Spectral gap of a quantum graph with twelve vertices and 20 wires

The wires are AB, AD, AK, BC, BE, BH, CI, CK, DF, DL, EG, EH, EK, FG, FI, FJ, GI, HJ, IJ, JK of length 1. The Hamiltonian is −d²/dx², with ψ continuous and outgoing slopes that add up to zero at each vertex, so λ₁ = 0. Bound the gap λ₂. Does deleting a wire raise it or lower it?

Bounds are rounded outwards (lower ones down, upper ones up). Percentages and ratios come from the printed bounds.

Cutting DL disconnects the graph, so rearrangement compares it only with an interval of the same length 20 (Nicaise): λ₂ ≥ π²/400 ≥ 0.0246.

From above, take ψ linear on each wire, with A = 2, B = −2, C = −2, D = 8, E = −3, F = 2, G = −1, H = −3, I = −1, J = −1, K = −1, L = 12.

wire | ℓ | ∫ψ′² | ∫ψ | ∫ψ²
AB | 1 | 16 | 0 | 4/3
AD | 1 | 36 | 5 | 28
AK | 1 | 9 | 1/2 | 1
BC | 1 | 0 | −2 | 4
BE | 1 | 1 | −5/2 | 19/3
BH | 1 | 1 | −5/2 | 19/3
CI | 1 | 1 | −3/2 | 7/3
CK | 1 | 1 | −3/2 | 7/3
DF | 1 | 36 | 5 | 28
DL | 1 | 16 | 10 | 304/3
EG | 1 | 4 | −2 | 13/3
EH | 1 | 0 | −3 | 9
EK | 1 | 4 | −2 | 13/3
FG | 1 | 9 | 1/2 | 1
FI | 1 | 9 | 1/2 | 1
FJ | 1 | 9 | 1/2 | 1
GI | 1 | 0 | −1 | 1
HJ | 1 | 4 | −2 | 13/3
IJ | 1 | 0 | −1 | 1
JK | 1 | 0 | −1 | 1
all | 20 | 156 | 0 | 209

Its mean is zero, so λ₂ ≤ 156/209 = 156/209 ≤ 0.7465.

On all such functions, ∫ψ′² − 0.72∫ψ² has the diagonal (2.28, 3.04, 2.28, 2.28, 3.04, 3.04, 2.28, 2.28, 3.04, 3.04, 3.04, 0.76) and the off-diagonals −1.12 for ℓ = 1. Of its pivots 2.28, 2.49, 1.78, 1.57, 2.33, 2.22, 1.06, −1.09, 5.64, 4.68, 3.38, 0.027, one is negative, so these functions' gap exceeds 0.72. The rest of a general ψ vanishes at the vertices, adds its energy without a cross term, and costs at least π². By Cauchy–Schwarz, 1/λ₂ ≤ 1/0.72 + 1/π², so λ₂ ≥ 0.6710. Dividing the wires into equal elements, the same two arguments give:

length | nodes | lower | upper | width/upper | time
1 | 12 | 0.687 | 0.740 | 7.2% | 1 ms
1/2 | 32 | 0.695 | 0.708 | 1.8% | 2 ms
1/4 | 72 | 0.6970 | 0.7002 | 0.46% | 4 ms
1/8 | 152 | 0.69748 | 0.69826 | 0.11% | 10 ms

On a wire of length ℓ, a solution of energy k² is fixed by its end values, which allows an exact count. The number of levels below k² is Σ⌊kℓ/π⌋ plus the number of negative Gaussian pivots of the vertex matrix with diagonal Σ cot kℓ and off-diagonals −1/sin kℓ.

Here every kℓ is below π, so only the pivots count.

k | pivots, A to L | count
0.83523 | 2.71, 2.95, 2.10, 1.85, 2.74, 2.61, 1.20, −1.73, 5.85, 5.38, 3.91, 2.2×10⁻⁵ | 1
0.83524 | 2.71, 2.95, 2.10, 1.85, 2.74, 2.61, 1.20, −1.73, 5.85, 5.38, 3.91, −1.1×10⁻⁵ | 2

The count alone gives 0.697609 ≤ λ₂ ≤ 0.697626, and its lower bound is 28 times the first one.

Deleting a wire removes both a connection and some length. The same count is repeated for each wire that lies on a loop.

deleted | trial ψ at its vertices | new λ₂ ≥ | new λ₂ ≤ | change of midpoint
AD | 2, 8 | 0.41167 | 0.41168 | −41%
DF | 8, 2 | 0.36994 | 0.36995 | −47%
AB | 2, −2 | 0.54306 | 0.54307 | −22%
AK | 2, −1 | 0.57673 | 0.57674 | −17%
FG | 2, −1 | 0.63271 | 0.63272 | −9.3%
FI | 2, −1 | 0.64181 | 0.64182 | −8.0%
FJ | 2, −1 | 0.61506 | 0.61507 | −12%
EG | −3, −1 | 0.59260 | 0.59261 | −15%
EK | −3, −1 | 0.69100 | 0.69101 | −0.95%
HJ | −3, −1 | 0.65318 | 0.65319 | −6.4%
BE | −2, −3 | 0.70741 | 0.70742 | +1.4%
BH | −2, −3 | 0.70446 | 0.70447 | +0.98%
CI | −2, −1 | 0.64157 | 0.64158 | −8.0%
CK | −2, −1 | 0.70133 | 0.70134 | +0.53%
BC | −2, −2 | 0.70966 | 0.70967 | +1.7%
EH | −3, −3 | 0.72041 | 0.72042 | +3.3%
GI | −1, −1 | 0.69913 | 0.69914 | +0.22%
IJ | −1, −1 | 0.69811 | 0.69812 | +0.07%
JK | −1, −1 | 0.70190 | 0.70191 | +0.61%

Among these, the largest rise is 3.3%, for EH, and the largest fall is 47%, for DF.